Anderson's cluster bound for the Ising model in a tilted field on the infinite square lattice

Each site is bonded to its four nearest neighbours. With Pauli matrices, H = Σ J ZᵢZⱼ − Σ h Xᵢ − Σ b Zᵢ. Enclose the ground-state energy per site, e₀, for
  (a) J = −1; h = 4; b = 1
  (b) J = −1; h = 4; b = 2
  (c) J = −1; h = 1; b = 1

Bounds are rounded outwards (lower ones down, upper ones up). Percentages come from the rounded numbers as printed.

(a) The lattice contains a square, with bonds 1–2, 1–4, 2–3, 3–4. Let K be the same model on this cluster, with J = −2; h = 4; b = 1. Its couplings total ΣJ = −8, Σh = 16, Σb = 4, which is what H has for 4 sites, counting half of each bond at a site. The lattice's symmetries reach every site and every bond, so all copies of K add up to a multiple of H. Hence e₀ is at least K's lowest level divided by that number of sites.

No off-diagonal element is positive, so by Perron–Frobenius some ground state is nonnegative and has every symmetry. Up to the site permutations (1 2 3 4) and (1 3), the amplitudes (with their weights) are ψ₁ on ↑↑↑↑ (1), ψ₂ on ↓↑↑↑ (4), ψ₃ on ↓↓↑↑ (4), ψ₄ on ↓↑↓↑ (2), ψ₅ on ↓↓↓↑ (4), ψ₆ on ↓↓↓↓ (1). The weight w counts the configurations that share an amplitude. K is symmetric for the squared norm Σ wψ², and ⟨K⟩ = Σ wψ(Kψ)/Σ wψ². On the amplitudes, K acts as
  (Kψ)₁ = −12ψ₁ − 16ψ₂
  (Kψ)₂ = −4ψ₁ − 2ψ₂ − 8ψ₃ − 4ψ₄
  (Kψ)₃ = −8ψ₂ − 8ψ₅
  (Kψ)₄ = −8ψ₂ + 8ψ₄ − 8ψ₅
  (Kψ)₅ = −8ψ₃ − 4ψ₄ + 2ψ₅ − 4ψ₆
  (Kψ)₆ = −16ψ₅ − 4ψ₆
For any positive ψ, the lowest level is a weighted average of the entry-by-entry ratios Kψ/ψ, as the overlap of ψ with that nonnegative ground state shows. So the least ratio is a lower bound (Barta). ψ = (91, 37, 23, 16, 16, 18) gives Kψ = (−1684, −686, −424, −296, −288, −328), so e₀ ≥ (−686/37)/4 = −343/74 ≥ −4.6352.

For an upper bound, give every site the unnormalized amplitudes (7, 3) on ↑, ↓, with ⟨Z⟩ = 20/29 and ⟨X⟩ = 21/29. With 2 bonds per site, e₀ ≤ −2·(20/29)·(20/29) − 4·(21/29) − 20/29 = −3816/841 ≤ −4.5374.

Hence −4.6352 ≤ e₀ ≤ −4.5374, a gap of 2.2% of the trial energy's depth below the spectrum's mean (at 0).

(b) The lattice contains a star with four arms, with bonds 1–2, 1–3, 1–4, 1–5. Let K be the same model on this cluster, with J = −2; h = 8 on site 1 and 2 elsewhere; b = 4 on site 1 and 1 elsewhere. Its couplings total ΣJ = −8, Σh = 16, Σb = 8, which is what H has for 4 sites.

Up to the site permutations (2 3 4 5) and (2 3), the amplitudes (with their weights) are ψ₁ on ↑↑↑↑↑ (1), ψ₂ on ↓↑↑↑↑ (1), ψ₃ on ↑↓↑↑↑ (4), ψ₄ on ↓↓↑↑↑ (4), ψ₅ on ↑↓↓↑↑ (6), ψ₆ on ↓↓↓↑↑ (6), ψ₇ on ↑↓↓↓↑ (4), ψ₈ on ↓↓↓↓↑ (4), ψ₉ on ↑↓↓↓↓ (1), ψ₁₀ on ↓↓↓↓↓ (1). Now
  (Kψ)₁ = −16ψ₁ − 8ψ₂ − 8ψ₃
  (Kψ)₂ = −8ψ₁ + 8ψ₂ − 8ψ₄
  (Kψ)₃ = −2ψ₁ − 10ψ₃ − 8ψ₄ − 6ψ₅
  (Kψ)₄ = −2ψ₂ − 8ψ₃ + 6ψ₄ − 6ψ₆
  (Kψ)₅ = −4ψ₃ − 4ψ₅ − 8ψ₆ − 4ψ₇
  (Kψ)₆ = −4ψ₄ − 8ψ₅ + 4ψ₆ − 4ψ₈
  (Kψ)₇ = −6ψ₅ + 2ψ₇ − 8ψ₈ − 2ψ₉
  (Kψ)₈ = −6ψ₆ − 8ψ₇ + 2ψ₈ − 2ψ₁₀
  (Kψ)₉ = −8ψ₇ + 8ψ₉ − 8ψ₁₀
  (Kψ)₁₀ = −8ψ₈ − 8ψ₉
ψ = (54, 17, 19, 8, 7, 4, 3, 3, 2, 2) gives Kψ = (−1152, −360, −404, −162, −148, −84, −64, −46, −24, −40), so e₀ ≥ (−64/3)/4 = −16/3 ≥ −5.3334.

For an upper bound, give every site the unnormalized amplitudes (3, 1) on ↑, ↓, with ⟨Z⟩ = 4/5 and ⟨X⟩ = 3/5. With 2 bonds per site, e₀ ≤ −2·(4/5)·(4/5) − 4·(3/5) − 2·(4/5) = −5.28.

Hence −5.3334 ≤ e₀ ≤ −5.28, a gap of 1.0% of the trial energy's depth below the spectrum's mean (at 0).

(c) The lattice contains a star with four arms, with bonds 1–2, 1–3, 1–4, 1–5. Let K be the same model on this cluster, with J = −4; h = 4 on site 1 and 1 elsewhere; b = 4 on site 1 and 1 elsewhere. Its couplings total ΣJ = −16, Σh = 8, Σb = 8, which is what H has for 8 sites.

Now
  (Kψ)₁ = −24ψ₁ − 4ψ₂ − 4ψ₃
  (Kψ)₂ = −4ψ₁ + 16ψ₂ − 4ψ₄
  (Kψ)₃ = −ψ₁ − 14ψ₃ − 4ψ₄ − 3ψ₅
  (Kψ)₄ = −ψ₂ − 4ψ₃ + 10ψ₄ − 3ψ₆
  (Kψ)₅ = −2ψ₃ − 4ψ₅ − 4ψ₆ − 2ψ₇
  (Kψ)₆ = −2ψ₄ − 4ψ₅ + 4ψ₆ − 2ψ₈
  (Kψ)₇ = −3ψ₅ + 6ψ₇ − 4ψ₈ − ψ₉
  (Kψ)₈ = −3ψ₆ − 4ψ₇ − 2ψ₈ − ψ₁₀
  (Kψ)₉ = −4ψ₇ + 16ψ₉ − 4ψ₁₀
  (Kψ)₁₀ = −4ψ₈ − 4ψ₉ − 8ψ₁₀
ψ = (58, 6, 6, 1, 1, 1, 1, 1, 1, 1) gives Kψ = (−1440, −140, −149, −23, −22, −4, −2, −10, 8, −16), so e₀ ≥ (−149/6)/8 = −149/48 ≥ −3.1042.

For an upper bound, give every site the unnormalized amplitudes (9, 1) on ↑, ↓, with ⟨Z⟩ = 40/41 and ⟨X⟩ = 9/41. With 2 bonds per site, e₀ ≤ −2·(40/41)·(40/41) − 9/41 − 40/41 = −5209/1681 ≤ −3.0987.

Hence −3.1042 ≤ e₀ ≤ −3.0987, a gap of 0.18% of the trial energy's depth below the spectrum's mean (at 0).